A waveguide of width 4 with two bulges

x | 0 | 6 | 10 | 12 | 14 | 18
ceiling | 4 | 6 | 8 | 6 | 8 | 4
floor | 0 | 0 | 0 | 0 | 0 | 0

Two hard walls run straight between these heights, and level beyond them. Bound the eigenvalues λₙ of −∇² below the continuum.

Bounds are rounded outwards (lower ones down, upper ones up), and all levels with the potential V are rounded down. Gaps and percentages come from the printed numbers.

The continuum's edge is π²/16 = 0.6168503. A cross-section of width w costs at least V = π²/w², so the lowest level of −f″ + Vf is a lower bound. Trial states f(x) times the local transverse ground state instead see W = V + (π²(a² + ab + b²)/3 + (a − b)²/4)/w², where a and b are the floor's and ceiling's slopes. So every level of −f″ + Wf is an upper bound (Born–Huang).

x | w | a, b | Ww²
0 to 6 | 4 to 6 | 0, 1/3 | 28π²/27 + 1/36 = 10.26
6 to 10 | 6 to 8 | 0, 1/2 | 13π²/12 + 1/16 = 10.75
10 to 12 | 8 to 6 | 0, −1 | 4π²/3 + 1/4 = 13.41
12 to 14 | 6 to 8 | 0, 1 | 4π²/3 + 1/4 = 13.41
14 to 18 | 8 to 4 | 0, −1 | 4π²/3 + 1/4 = 13.41

At the energy edge − κ², the solution that decays on the left starts with f′/f = κ. By Sturm, a level lies lower exactly if f has a node or ends with f′/f < −κ. In unit steps, integrate with each step's least V at κ = 0.64, and with its largest W at κ = 0.54. The integration carries unrounded values.

to x | w there | least V | f′/f | largest W | f′/f
1 | 13/3 | 0.526 | 0.588 | 0.641 | 0.555
2 | 14/3 | 0.453 | 0.528 | 0.547 | 0.502
3 | 5 | 0.395 | 0.471 | 0.471 | 0.434
4 | 16/3 | 0.347 | 0.417 | 0.411 | 0.363
5 | 17/3 | 0.307 | 0.366 | 0.361 | 0.293
6 | 6 | 0.274 | 0.318 | 0.320 | 0.222
7 | 13/2 | 0.234 | 0.261 | 0.299 | 0.160
8 | 7 | 0.201 | 0.203 | 0.255 | 0.075
9 | 15/2 | 0.175 | 0.141 | 0.219 | −0.032
10 | 8 | 0.154 | 0.076 | 0.191 | −0.179
11 | 7 | 0.154 | 0.021 | 0.274 | −0.282
12 | 6 | 0.201 | 0.015 | 0.372 | −0.327
13 | 7 | 0.201 | 0.009 | 0.372 | −0.413
14 | 8 | 0.154 | −0.045 | 0.274 | −0.803
15 | 7 | 0.154 | −0.104 | 0.274 | −4.7
16 | 6 | 0.201 | −0.122 | 0.372 | node
17 | 5 | 0.274 | −0.064 | 0.536 | –
18 | 4 | 0.395 | 0.120 | 0.838 | –

The first ends above −0.64 with no node, so no level is below 0.2072. The second has a node, so λ₁ ≤ 0.3253. These and finer steps give these levels, where with V only the first is a bound:

step | levels with V | with W
1 | 0.2205, 0.3396, 0.4772, 0.6042 | 0.3163, 0.4535, 0.5768
1/4 | 0.2369, 0.3570, 0.4968, 0.615969 | 0.2949, 0.4230, 0.5500
1/32 | 0.2420, 0.3627, 0.5029 | 0.2890, 0.4150, 0.5429

Cutting off a lead 1.5 widths down with a Robin wall of coefficient κ leaves a tail that costs at least its threshold minus κ². So λₙ is at least the smaller of that and the cut region's n-th level, which finite elements bound by Lehmann–Goerisch. The same functions, with tails that decay at the rate κ, give upper bounds. Binding is the edge minus the upper bound.

n | κ | lower | upper | binding/edge | gap/binding
1 | 0.5943 | 0.263528 | 0.263530 | 57.3% | 0.00057%
2 | 0.4768 | 0.389377 | 0.389379 | 36.9% | 0.00088%
3 | 0.3034 | 0.524720 | 0.524722 | 14.9% | 0.0022%

Neumann cuts at x = 0 and 18 leave level 4 at or above 0.6409, so exactly three levels lie below the edge. Of the binding energies of the first three, in steps of 1/32, V gives 106%, 112% and 124%, and W gives 93%, 89% and 80%.